Choosing moments to bound the energy of a C₁₁H₁₁ non-Kekulé triradical with one pentagon in the Hubbard model

The molecule is C₁₁H₁₁, with the SMILES [CH2]C(=C)C1=CC=CC1=C([CH2])[CH2]. Its 11 carbons, numbered in that order, have one π orbital each, and the 11 bonds are 1–2–3, 4–5–…–10, 2–4, 4–8 and 9–11. The Hamiltonian is H = −t Σ hᵢⱼ + U Σ nᵢ↑nᵢ↓, where hᵢⱼ = Σσ (c†ᵢσ cⱼσ + h.c.) hops along a bond. Here t = 1 and U = 1, so energies are in units of t.

E₀ is the lowest energy of this finite lattice model with 11 π electrons. Which of 11 families of constraints raise a lower bound on it most?

Bounds are rounded outwards (lower ones down, upper ones up). Unless stated otherwise, gaps and percentages come from the printed numbers.

The Hückel levels are −2.343, −1.675, −1.414, −0.539, −0.471, 0 (twice), 1, 1.414, 1.814 and 2.214, so 11 free electrons leave an open shell, with one in the two orbitals at 0, at a total of −12.88. With the interaction, the best determinant found gives E₀ ≤ −10.140, and a Lanczos vector of spin 1/2 over 213,444 determinants gives E₀ ≤ −10.312. Their difference, 0.172, serves as the correlation energy.

A ground state chosen with total Sᶻ = ½ makes the matrix ⟨A†B⟩ positive semidefinite for A, B in any list of operators, and has ⟨A†(Σnᵢ − 11)⟩ = ⟨A†(Sᶻ − ½)⟩ = 0, so the least ⟨H⟩ under these conditions is a lower bound. The first list has 1, cᵢσ, nᵢ, nᵢ↑nᵢ↓, cᵢ↑cᵢ↓, the spins Sᵢ and their adjoints. Averaging over the eight permutations of the atoms that preserve H leaves 273 unknown moments, and the bound is −12.397. No state has the optimal moments found. They make atom 2 empty, single and double with probabilities p₀ = 0.000, p₁ = 1.000 and p₂ = 0.000, for which Cauchy–Schwarz limits √(⟨h₁₂⟩² + ⟨h₂₃⟩² + ⟨h₂₄⟩²) to √(8p₁)(√p₀ + √p₂) = 0.00, yet they have √(1.259² + 1.259² + 0.846²) = 1.97.

At atom 2 the equations of motion are
  [c₂↑, H] = −c₁↑ − c₃↑ − c₄↑ + n₂↓c₂↑,
  [n₂↓c₂↑, H] = n₂↓c₂↑ − (n₂↓c₁↑ − S⁻₂c₁↓ + c†₁↓c₂↑c₂↓) − (n₂↓c₃↑ − S⁻₂c₃↓ + c†₃↓c₂↑c₂↓) − (n₂↓c₄↑ − S⁻₂c₄↓ + c†₄↓c₂↑c₂↓).
They suggest some of these 11 candidates, each taken together with adjoints, spin-rotated images and i ↔ j:
- Hubbard operators: nᵢ↓cᵢ↑ on the 11 atoms
- bond hops: c†ᵢσ cⱼσ′ on the 11 bonds
- bond pairs: cᵢσ cⱼσ′ on the 11 bonds
- spin-dressed electrons: Sᶻᵢcⱼ↑ + S⁻ᵢcⱼ↓ on the 11 bonds
- charge-dressed electrons: nᵢcⱼ↑ on the 11 bonds
- electron triples: cᵢ↑cᵢ↓cⱼ↑ on the 11 bonds
- assisted hops: Σσ (nᵢ,−σ − ½)c†ᵢσ cⱼσ on the 11 bonds
- distant spin dressings: Sᶻᵢcₖ↑ + S⁻ᵢcₖ↓ on the 15 pairs i, k two bonds apart
- distant hops: c†ᵢσ cₖσ′ on the 15 pairs i, k two bonds apart
- three-site operators: the spin-½ parts of c†cc, one factor per atom, on the 15 connected triples
- two-site density matrices: ρ ⪰ 0 on the 11 bonds

Each round tries every candidate left. The table gives the share of the remaining gap that it closes, and the best is kept. A row ends when its family is kept, and too large means over 3500 moments. We stop after five rounds. Figures for sets whose bounds aren't printed use unrounded values.

candidate | round 1 | round 2 | round 3 | round 4 | round 5
Hubbard operators | 80%
bond hops | 62% | 2% | 10% | 1% | 2%
bond pairs | 35% | 0% | 0.1% | 0% | 0%
spin-dressed electrons | 0% | 52% | 50%
charge-dressed electrons | 45% | 15% | 14% | 14%
electron triples | 0% | 0% | 0% | 0% | 0%
assisted hops | 36% | 0% | 3% | 0.4% | 0.2%
distant spin dressings | 0% | 54%
distant hops | 2% | 0% | 4% | 0.2% | <0.1%
three-site operators | 0% | 10% | too large | too large | too large
two-site density matrices | 31% | 3% | 1% | 1% | 0.1%

round | added | moments | largest block | seconds for the kept set | E₀ ≥ | gap/correlation energy
1 | Hubbard operators | 389 | 14 | 0.3 | −10.739 | 248%
2 | distant spin dressings | 1018 | 22 | 1.7 | −10.508 | 114%
3 | spin-dressed electrons | 1811 | 31 | 6.6 | −10.410 | 57%
4 | charge-dressed electrons | 2702 | 40 | 24 | −10.396 | 49%
5 | bond hops | 3018 | 40 | 29 | −10.394 | 48%

The distant spin dressings work together with the Hubbard operators: they raise the bound by under 0.001 in round 1, but by 0.231 in round 2. Once the Hubbard operators are in, the gain from bond hops falls from 1.298 to 0.011. Leaving one family out of the final set multiplies its gap by 4.1 (Hubbard operators), 2.2 (distant spin dressings), 1.85 (spin-dressed electrons), 1.18 (charge-dressed electrons) and 1.02 (bond hops).

Here are some uncertified moments of the optima found, beside the symmetry-averaged trial state's. Spin correlations are left out where the energy needn't fix them yet.

moment | round 1 | round 2 | round 5 | trial state
⟨n₁⟩ | 0.937 | 0.906 | 0.858 | 0.818
⟨n₂⟩ | 0.961 | 0.961 | 0.962 | 0.963
⟨n₄⟩ | 1.065 | 1.091 | 1.124 | 1.160
⟨n₅⟩ | 1.068 | 1.095 | 1.137 | 1.161
⟨n₆⟩ | 1.065 | 1.082 | 1.122 | 1.160
⟨n₁↑n₁↓⟩ | 0.067 | 0.088 | 0.092 | 0.103
⟨n₂↑n₂↓⟩ | 0.200 | 0.190 | 0.201 | 0.205
⟨n₄↑n₄↓⟩ | 0.207 | 0.247 | 0.284 | 0.312
⟨n₅↑n₅↓⟩ | 0.206 | 0.242 | 0.285 | 0.307
⟨n₆↑n₆↓⟩ | 0.208 | 0.233 | 0.276 | 0.307
⟨h₁₂⟩ | 1.260 | 1.236 | 1.241 | 1.262
⟨h₂₄⟩ | 0.801 | 0.825 | 0.825 | 0.777
⟨h₄₅⟩ | 1.161 | 1.185 | 1.209 | 1.214
⟨h₄₈⟩ | 0.998 | 0.992 | 1.009 | 1.074
⟨h₅₆⟩ | 1.240 | 1.246 | 1.269 | 1.288
⟨S₁·S₂⟩ | – | – | −0.186 | −0.188
⟨S₂·S₄⟩ | – | – | −0.076 | −0.065
⟨S₄·S₅⟩ | – | – | −0.174 | −0.164
⟨S₄·S₈⟩ | – | – | −0.112 | −0.125

The mean occupations per one-electron orbital, each rounded on its own, are:

level | round 1 | round 2 | round 5 | trial state
−2.343 | 1.995 | 1.984 | 1.992 | 1.992
−1.675 | 1.985 | 1.979 | 1.984 | 1.982
−1.414 | 1.981 | 1.973 | 1.986 | 1.982
−0.539 | 1.715 | 1.807 | 1.912 | 1.971
−0.471 | 1.636 | 1.696 | 1.795 | 1.953
0.000 | 0.824 | 0.753 | 0.633 | 0.527
1.000 | 0.018 | 0.020 | 0.026 | 0.026
1.414 | 0.011 | 0.015 | 0.018 | 0.017
1.814 | 0.007 | 0.011 | 0.013 | 0.012
2.214 | 0.004 | 0.008 | 0.009 | 0.009

With the multipliers checked in interval arithmetic, the families kept give −10.394 ≤ E₀ ≤ −10.312. For other values of U, here is the bracket with the first list and Hubbard operators, and the share of it that one more family closes. Families that would need 1800 moments or more in the original model are left out.

U | 2 | 4 | 8 | 16
E₀ ≤ | −8.338 | −5.749 | −3.299 | −1.719
E₀ ≥ | −9.231 | −7.037 | −4.555 | −2.561
bond hops | 4% | 5% | 4% | 4%
bond pairs | 0% | 0% | 0% | 1%
spin-dressed electrons | 54% | 54% | 57% | 62%
charge-dressed electrons | 11% | 14% | 15% | 14%
electron triples | 0% | 0% | 0% | 0%
assisted hops | 0% | 0% | 0% | 1%
distant spin dressings | 40% | 29% | 18% | 9%
distant hops | 0% | 0% | 0% | 0%
two-site density matrices | 0.4% | <0.1% | 0% | 1%